A lower bound from overlapping impurity models for a 16-site piece of the square lattice in the Hubbard model

The sites, with one orbital each, lie on a square grid:

     1   2
 3   4   5   6   7   8
 9  10  11  12  13  14
    15  16

The 22 nearest-neighbour bonds are 1–2, 3–4–5–6–7–8, 9–10–11–12–13–14, 15–16, 1–4, 2–5, 3–9, 4–10, 5–11, 6–12, 7–13, 8–14, 10–15 and 11–16. The Hamiltonian is H = −Σ tᵢⱼhᵢⱼ + U Σ nᵢ↑nᵢ↓, where hᵢⱼ = Σσ (c†ᵢσ cⱼσ + h.c.) hops along a bond. The hopping tᵢⱼ is −0.2 on the diagonals 1–3, 1–5, 2–4, 2–6, 3–10, 4–9, 4–11, 5–10, 5–12, 6–11, 6–13, 7–12, 7–14, 8–13, 9–15, 10–16, 11–15 and 12–16, and 1 on the other bonds, with U = 2.

We bound E₀, the lowest energy of this finite lattice model with 10 electrons, by writing H as small impurity models plus free electrons.

Bounds are rounded outwards (lower ones down, upper ones up). Gaps and their percentages come from the printed numbers.

The one-electron levels are −2.597, −2.117, −1.630, −1.488, −1.157, −0.893, −0.565, −0.305, −0.204, 0.121, 0.255, 0.840, 1.651, 1.874, 2.659 and 3.558, so 10 free electrons close a shell below a gap of 0.264. The best determinant found, which breaks spin symmetry with |n↑ − n↓| up to 0.29, gives −14.851 and a matrix-product state of bond dimension 320 gives E₀ ≤ −15.530. The difference, 0.679, serves as the correlation energy.

Let P be the spin-summed density matrix of free electrons at a temperature τ. For τ = 0.3, the best of seven tried for single sites, the chemical potential is −1.03 and the occupations, each rounded from its full value, are 1.99, 1.95, 1.76, 1.64, 1.20, 0.77, 0.35, 0.16, 0.12, 0.04, 0.03 and under 0.01 (×5). In P, site i is tied to just one other orbital, its bath fᵢ ∝ Σ Pᵢⱼcⱼ over j ≠ i. Since 2n↑n↓ = (n − 1)² + (n − 1), we take from H, for each site, the two-orbital piece (nᵢ − 1)² − vΣσ(c†ᵢσfᵢσ + h.c.) + a(nᵢ − 1) + b(Σσ f†ᵢσfᵢσ − 1), with fᵢ normalized. What remains has no interaction, and the lowest energies of all the parts add up to a lower bound, although the fᵢ overlap. A piece's lowest energy is taken over all electron numbers. Below, fᵢ is row i of 100P, rounded and without its smallest entries, for the first of the equivalent sites; v, a and b are tuned; and the slack is the piece's mean in the symmetry-averaged trial state less its bound.

sites | fᵢ ∝ | v | a | b | energy ≥ | slack
1, 15 | 46c₂ + 42c₄ + 24c₅ − 13c₁₂ − 8c₆ − 8c₉ − 8c₁₁ − 8c₁₆ + 6c₁₄ + 5c₁₀ − 4c₇ + 3c₃ + 2c₈ | 0.23 | 1.07 | 0.12 | −0.3271 | 0.050
2, 16 | 46c₁ + 43c₅ + 24c₄ − 18c₉ − 10c₁₀ − 9c₃ − 8c₁₅ + 7c₁₁ − 7c₁₂ − 6c₁₃ − 5c₇ + 2c₆ | 0.34 | 1.15 | 0.19 | −0.5123 | 0.046
3, 9 | 46c₉ + 42c₄ + 25c₁₀ − 18c₁₆ − 10c₁₁ − 9c₂ − 8c₁₅ − 6c₁₂ + 5c₅ + 3c₁ + 2c₇ − 2c₁₃ | 0.31 | 1.1 | 0.17 | −0.4503 | 0.046
4, 10 | 42c₁ + 42c₃ + 35c₅ + 35c₁₀ + 25c₉ + 24c₂ − 10c₁₂ − 10c₁₆ + 7c₆ − 6c₁₃ + 5c₁₅ + 2c₇ + 2c₈ | 0.47 | 0.88 | 0.05 | −0.6895 | 0.052
5, 11 | 43c₂ + 42c₆ + 35c₄ + 33c₁₁ + 24c₁ + 14c₁₂ − 12c₁₄ + 10c₇ − 10c₉ − 9c₁₃ − 8c₁₅ + 7c₁₆ + 5c₃ − 3c₈ | 0.42 | 0.99 | 0.22 | −0.5836 | 0.053
6, 12 | 42c₅ + 42c₇ + 35c₁₂ + 14c₁₁ + 14c₁₃ − 13c₁₅ − 10c₁₀ + 9c₈ − 8c₁ − 8c₁₄ + 7c₄ − 7c₁₆ − 6c₉ + 2c₂ | 0.28 | 1.02 | 0.16 | −0.3787 | 0.072
7, 13 | 45c₈ + 42c₆ + 35c₁₃ + 27c₁₄ + 14c₁₂ + 10c₅ − 9c₁₁ − 6c₁₀ − 6c₁₆ − 5c₂ − 4c₁ + 2c₃ + 2c₄ − 2c₉ | 0.35 | 1.15 | 0.2 | −0.5259 | 0.033
8, 14 | 45c₇ + 43c₁₄ + 27c₁₃ − 12c₁₁ + 9c₆ − 8c₁₂ + 6c₁₅ − 3c₅ + 2c₁ + 2c₄ | 0.22 | 1.06 | 0.11 | −0.3110 | 0.052

The 16 pieces add up to at least −7.5568. H's one-body matrix less theirs has eigenvalues e = −2.893, −2.472, −2.019, −1.919, −1.874 (twice), −1.871, −1.823, −1.775, −1.518, −1.407, −0.771, −0.032, 0.182, 0.970 and 1.816, and the remainder is Σ e(n − 1) over those orbitals, plus (U/2)(10 − 16) = −6. With 10 electrons Σ e(n − 1) is at least −3.074, so E₀ ≥ −6 − 3.074 − 7.5568 = −16.6308. The 16 pieces' slacks add up to 0.808, which is 73% of the 1.1008 between this and the upper bound. The pieces take so much hopping that the gap at the Fermi level shrinks from 0.264 to almost nothing in the remainder.

With P unrounded, τ sets how far the baths reach. A piece can also be a bond with its baths (orthogonalized to it and each other), any one-body terms and tuned shares of U. Each bound is found and verified in about 0.3 s for sites and 2.5 s for bonds, and gaps are shares of the correlation energy.

τ | neighbours' share of Σ Pᵢⱼ², i ≠ j | E₀ ≥ from 16 sites | gap | E₀ ≥ from 22 bonds | gap
0.1 | 70% | −16.809 | 188% | −16.319 | 116%
0.2 | 75% | −16.683 | 170% | −16.277 | 110%
0.3 | 79% | −16.606 | 158% | −16.227 | 103%
0.5 | 87% | −16.624 | 161% | −16.189 | 97%
0.7 | 91% | −16.692 | 171% | −16.210 | 100%
1 | 95% | −16.759 | 181% | −16.286 | 111%
2 | 99% | −16.816 | 189% | −16.408 | 129%

Without baths, the bounds and gaps are −17.981 (361%) for sites, −17.737 (325%) for bonds and −17.320 (264%) for triples. At best, −16.189 ≤ E₀ ≤ −15.530. At other U, the best of those temperatures give:

U | best determinant | E₀ ≤ | τ | E₀ ≥ from sites | gap | τ | E₀ ≥ from bonds | gap
0.5 | −17.1879 | −17.2378 | 0.1 | −17.4323 | 390% | 0.1 | −17.3483 | 221%
1 | −16.397 | −16.590 | 0.2 | −17.082 | 255% | 0.2 | −16.895 | 158%
4 | −12.341 | −14.102 | 1 | −15.946 | 105% | 0.7 | −15.306 | 68%
8 | −10.836 | −12.697 | 2 | −15.359 | 143% | 1 | −14.492 | 96%